Exactly solvable pieces for the SU(3) Heisenberg model on the frustrated bilayer kagome lattice, J = (1, 1, 1)

SU(3) spins, each with three colours, sit on the infinite frustrated bilayer kagome lattice. Its 2D cell has six sites (A1 to A6), and A3(−1,1) is A3 shifted by (−1,1) cells. Each cell's 27 bonds form three symmetry classes:
class 1, J₁ = 1: A1–A3, A1–A3(−1,1), A1–A5, A1–A5(0,1), A2–A4, A2–A4(1,−1), A2–A6, A2–A6(1,0), A3–A5, A3–A5(1,0), A4–A6, A4–A6(0,1) (in a layer, making separate nets)
class 2, J₂ = 1: A1–A4, A2–A3, A5–A6 (rungs, making dimers)
class 3, J₃ = 1: A1–A2, A1–A2(−1,1), A1–A6, A1–A6(0,1), A2–A5, A2–A5(1,0), A3–A4, A3–A4(1,−1), A3–A6, A3–A6(1,0), A4–A5, A4–A5(0,1) (diagonals between the layers, making a connected net)
H = Σ J Pᵢⱼ counts each bond once, and Pᵢⱼ swaps two sites' colours. Bound the ground-state energy per site, e.

Decimal bounds are rounded outwards (lower ones down, upper ones up). Gaps and percentages come from the printed numbers.

Let pₖ be the mean of ⟨P⟩ over class k. The classes have 2, 1/2 and 2 bonds per site, so e = 2p₁ + (1/2)p₂ + 2p₃. An operator inequality on a small piece, averaged over its symmetry copies, constrains p₁, p₂ and p₃ in any state. Minimizing e under such constraints gives a lower bound. A piece's sites are numbered as listed. The sum C of all swaps within a set equals Σ (column − row) over the boxes of its Young diagram, which has at most three rows, and subsets' diagrams combine by the Littlewood–Richardson rule. Diagrams are given by row lengths, in the order of the C terms.

Single bonds allow −1 ≤ p₁, p₂, p₃ ≤ 1, so e ≥ −9/2, with the optimum p = (−1, −1, −1).

Stars.
(a) On the nine-arm star {A1, A2, A3, A4, A5, A6, A5(0,1), A6(0,1), A2(−1,1), A3(−1,1)}, P₁₂+P₁₃+P₁₄+P₁₅+P₁₆+P₁₇+P₁₈+P₁₉+P₁,₁₀ = C(1…10) − C(2…10) has minimum −2, at [5,4,1] [5,4] (C = 10, 12), [6,3,1] [6,3] (C = 13, 15), [7,2,1] [7,2] (C = 18, 20) and others, and next −1. Its bonds 1–3, 1–5, 1–7, 1–10 (class 1), 1–4 (class 2) and 1–2, 1–6, 1–8, 1–9 (class 3) give 4p₁ + p₂ + 4p₃ ≥ −2, which the last optimum's −9 violates.
By (a), e = (1/2)(4p₁ + p₂ + 4p₃) ≥ −1, now at p = (−1/2, 0, 0).

Simplices.
(b) On the 5-site simplex {A1, A2, A4, A5, A6}, P₁₂+P₁₃+P₁₄+P₁₅+P₂₃+P₂₄+P₂₅+P₃₄+P₃₅+P₄₅ = C(1…5) has minimum −2, at [2,2,1], and next 0, at [3,1,1]. Its bonds 1–4, 2–3, 2–5, 3–5 (class 1), 1–3, 4–5 (class 2) and 1–2, 1–5, 2–4, 3–4 (class 3) give 4p₁ + 2p₂ + 4p₃ ≥ −2, which the last optimum's −2 just meets.
They gain nothing, as p = (−1/2, 0, 0) still satisfies all 6 inequalities kept for these pieces. The others aren't listed here.

Complete multipartite pieces.
(c) On the complete bipartite graph of 3 + 3 sites {A1, A3, A5, A2, A4, A6}, P₁₄+P₁₅+P₁₆+P₂₄+P₂₅+P₂₆+P₃₄+P₃₅+P₃₆ = C(1…6) − C(4…6) − C(1…3) has minimum −3, at [2³] [2,1] [2,1] (C = −3, 0, 0), [3,2,1] [3] [2,1] (C = 0, 3, 0) and [3,3] [3] [3] (C = 3, 3, 3), up to swapping like groups of sites, and next −1. Its bonds 1–5, 2–4, 3–6 (class 2) and 1–4, 1–6, 2–5, 2–6, 3–4, 3–5 (class 3) give 3p₂ + 6p₃ ≥ −3, which the last optimum's 0 satisfies.
They gain nothing, as p = (−1/2, 0, 0) still satisfies all 15 inequalities kept for these pieces. The others aren't listed here.

Pieces with weighted inner bonds.
(d) On the 9-site piece {A1, A2, A3, A5, A6, A5(0,1), A6(0,1), A2(−1,1), A3(−1,1)}, 2(P₁₂+P₁₃+P₁₄+P₁₅+P₁₆+P₁₇+P₁₈+P₁₉) + P₂₃+P₂₄+P₂₅+P₃₄+P₃₅+P₄₅+P₆₇+P₆₈+P₆₉+P₇₈+P₇₉+P₈₉ = 2C(1…9) − 2C(2…9) + C(6…9) + C(2…5) has minimum −4, at [3³] [3,3,2] [2,1,1] [2,1,1] (C = 0, 0, −2, −2), [4,3,2] [4,3,1] [2,2] [2,1,1] (C = 3, 4, 0, −2) and [4,4,1] [4,4] [2,2] [2,2] (C = 6, 8, 0, 0), up to swapping like groups of sites, and next −2. Its eight class-1, four class-2 and eight class-3 bonds, counted with their weights, give 12p₁ + 4p₂ + 12p₃ ≥ −4, which the last optimum's −6 violates.
The new optimum also rests on a piece of an earlier kind.
(e) On the eight-arm star {A1, A2, A3, A5, A6, A5(0,1), A6(0,1), A2(−1,1), A3(−1,1)}, P₁₂+P₁₃+P₁₄+P₁₅+P₁₆+P₁₇+P₁₈+P₁₉ = C(1…9) − C(2…9) has minimum −2, at [4,4,1] [4,4] (C = 6, 8), [5,3,1] [5,3] (C = 8, 10), [6,2,1] [6,2] (C = 12, 14) and others, and next −1. Its bonds 1–3, 1–4, 1–6, 1–9 (class 1) and 1–2, 1–5, 1–7, 1–8 (class 3) give 4p₁ + 4p₃ ≥ −2, which the last optimum's −2 just meets.
By (e) and (d), e = (1/8)(4p₁ + 4p₃) + (1/8)(12p₁ + 4p₂ + 12p₃) ≥ −1/4 − 1/2 = −3/4, now at p = (−1/2, 1/2, 0).

Trial states give upper bounds.
A group of n sites, antisymmetrized in n colours, has P = −1 inside. Between groups of n and m sites with s colours in common, ⟨P⟩ = s/(nm).
Colour {A1, A5(0,1)} with 1,2, {A2, A3} with 1,3 and {A4, A6(0,1)} with 2,3, and repeat in every cell. Then p₁ = (2 × (−1) + 8 × 1/4 + 2 × 1/2)/12 = 1/12, p₂ = (−1 + 2 × 1/4)/3 = −1/6 and p₃ = 1/4, so e ≤ 7/12 < 0.5834.
Colour {A1, A4, A5} with 1,2,3 and {A2, A3, A6} with 1,2,3, and repeat in every cell. Then p₁ = (2 × (−1) + 10 × 1/3)/12 = 1/9, p₂ = (2 × (−1) + 1/3)/3 = −5/9 and p₃ = (2 × (−1) + 10 × 1/3)/12 = 1/9, so e ≤ 1/6 < 0.1667.
Random colours have e = 3/2, and the second state gains 4/3 on that.

Each row keeps the pieces above it, except in the last column. Gaps run from the exact fractions above to the 1/6 of the second state, relative to that gain.
pieces added | inequalities kept for these pieces (the strongest for each left side) | e ≥ | gap | e ≥ from these and single bonds
single bonds | 6 | −4.5000 | 350% | −4.5000
stars | 19 | −1.0000 | 88% | −1.0000
simplices | 6 | −1.0000 | 88% | −1.5000
complete multipartite pieces | 15 | −1.0000 | 88% | −1.2500
pieces with weighted inner bonds | 285 | −0.7500 | 69% | −0.8334
The last column also rests on:
  4p₁ + 3p₂ + 2p₃ ≥ −3, from equal weights on the complete bipartite graph of 3 + 3 sites {A1, A2, A5, A3, A4, A6}
  8p₁ + 8p₃ ≥ −4, from equal weights on the complete bipartite graph of 2 + 8 sites {A1, A4, A2, A3, A5, A6, A5(0,1), A6(0,1), A2(−1,1), A3(−1,1)}
  for simplices, e = (1/2)(−p₂) + (1/2)(4p₁ + 2p₂ + 4p₃) ≥ −1/2 − 1 = −3/2
  for complete multipartite pieces, e = (1/24)(3p₂ + 6p₃) + (1/8)(4p₁ + 3p₂ + 2p₃) + (3/16)(8p₁ + 8p₃) ≥ −1/8 − 3/8 − 3/4 = −5/4
  for pieces with weighted inner bonds, e = (1/6)(−p₂) + (1/6)(12p₁ + 4p₂ + 12p₃) ≥ −1/6 − 2/3 = −5/6
Of the inequalities kept in all rows together, 318 aren't printed above, as no bound in the table needs them.

So −0.7500 ≤ e ≤ 0.1667. The second state leaves slack 26/9 in (e) and 40/9 in (d). Multiplied by 1/8 and 1/8, that is 39% and 61% of the gap of 11/12. With e ≤ 1/6, single bonds and the lettered inequalities force p₁ ≤ 0.834.

Varying J₂ alone needs no new inequality. The bound is then a broken line:
J₂ | optimal p | e ≥
0 to 4/3 | (0, 1/2, −1/2) | −1 + (1/4)J₂
4/3 to 2 | (0, −1, 0) | −(1/2)J₂